Does a sum of classical squares stay positive?

(a) On the line, with [x, p] = i, let H be the Weyl-ordered operator with the symbol h = (4x² + p² − 2)² + x². Prove or refute the claim H ≥ 0, and enclose E₀, the infimum of ⟨H⟩.
(b) As in (a), with h = (4x² + p² − 2)² + 2x².
(c) As in (a), with h = (4x² + p² − 2)² + 4x².

Bounds are rounded outwards (lower ones down, upper ones up). Gaps and percentages come from the rounded numbers as printed.

(a) Expanded, h = 16x⁴ + 8x²p² + p⁴ − 15x² − 4p² + 4. Weyl ordering turns x²p² into px²p − 1/2. So H = p⁴ + 8px²p − 4p² + 16x⁴ − 15x².

H is real, so take ψ real. Products are reduced by parts: ∫fψψ′ = −½∫f′ψ², ∫fψ′ψ″ = −½∫f′ψ′² and ∫fψψ″ = ∫(½f″ψ² − fψ′²).

The squares
  ‖ψ″ − 4x²ψ + (17/8)ψ‖² = ⟨p⁴ + 8px²p − (17/4)p² + 16x⁴ − 17x² − 223/64⟩
  (1/4)‖ψ′ + (5/2)xψ‖² = ⟨(1/4)p² + (25/16)x² − 5/8⟩
  (7/16)‖xψ‖² = ⟨(7/16)x²⟩
add up to ⟨H − 263/64⟩, so E₀ ≥ 263/64 > 4.109.

The state e^(−x²) has ⟨p⁴⟩ = 3, ⟨px²p⟩ = 3/4, ⟨p²⟩ = 1, ⟨x⁴⟩ = 3/16 and ⟨x²⟩ = 1/4, so E₀ ≤ 3 + 6 − 4 + 3 − 15/4 = 17/4 = 4.25.

So 4.109 ≤ E₀ ≤ 4.250, a gap of 3.3% of |E₀|. Numerically (uncertified) E₀ ≈ 4.2481. On the same scale the lower bound misses it by 3.3%, and the upper by 0.045%. The claim holds here. It can fail: the symbol x²p² gives px²p − 1/2, whose infimum is −1/4.

(b) Expanded, h = 16x⁴ + 8x²p² + p⁴ − 14x² − 4p² + 4. So H = p⁴ + 8px²p − 4p² + 16x⁴ − 14x².

The squares
  ‖ψ″ − 4x²ψ + (11/5)ψ‖² = ⟨p⁴ + 8px²p − (22/5)p² + 16x⁴ − (88/5)x² − 79/25⟩
  (2/5)‖ψ′ + 3xψ‖² = ⟨(2/5)p² + (18/5)x² − 6/5⟩
add up to ⟨H − 109/25⟩, so E₀ ≥ 109/25 = 4.36.

The state e^(−x²) has ⟨p⁴⟩ = 3, ⟨px²p⟩ = 3/4, ⟨p²⟩ = 1, ⟨x⁴⟩ = 3/16 and ⟨x²⟩ = 1/4, so E₀ ≤ 3 + 6 − 4 + 3 − 7/2 = 9/2 = 4.5.

So 4.360 ≤ E₀ ≤ 4.500, a gap of 3.1% of |E₀|. Numerically (uncertified) E₀ ≈ 4.4924. On the same scale the lower bound misses it by 2.9%, and the upper by 0.17%. The claim holds here.

(c) Expanded, h = 16x⁴ + 8x²p² + p⁴ − 12x² − 4p² + 4. So H = p⁴ + 8px²p − 4p² + 16x⁴ − 12x².

The squares
  ‖ψ″ − 4x²ψ + (7/3)ψ‖² = ⟨p⁴ + 8px²p − (14/3)p² + 16x⁴ − (56/3)x² − 23/9⟩
  (2/3)‖ψ′ + 3xψ‖² = ⟨(2/3)p² + 6x² − 2⟩
  (2/3)‖xψ‖² = ⟨(2/3)x²⟩
add up to ⟨H − 41/9⟩, so E₀ ≥ 41/9 > 4.555.

Mixing xψ′ into the squares does better:
  ‖ψ″ + 4x²ψ + 4xψ′ + (17/8)ψ‖² = ⟨p⁴ + 8px²p − (33/4)p² + 16x⁴ − 31x² + 257/64⟩
  (17/4)‖ψ′ + (71/34)xψ‖² = ⟨(17/4)p² + (5041/272)x² − 71/8⟩
  (127/272)‖xψ‖² = ⟨(127/272)x²⟩
These add up to ⟨H − 311/64⟩, so E₀ ≥ 311/64 > 4.859.

The state e^(−x²) has ⟨p⁴⟩ = 3, ⟨px²p⟩ = 3/4, ⟨p²⟩ = 1, ⟨x⁴⟩ = 3/16 and ⟨x²⟩ = 1/4, so E₀ ≤ 3 + 6 − 4 + 3 − 3 = 5.

So 4.859 ≤ E₀ ≤ 5.000, a gap of 2.8% of |E₀|. Numerically (uncertified) E₀ ≈ 4.9706. On the same scale the lower bounds 4.555 and 4.859 miss it by 8.4% and 2.2%, and the upper by 0.59%. The claim holds here.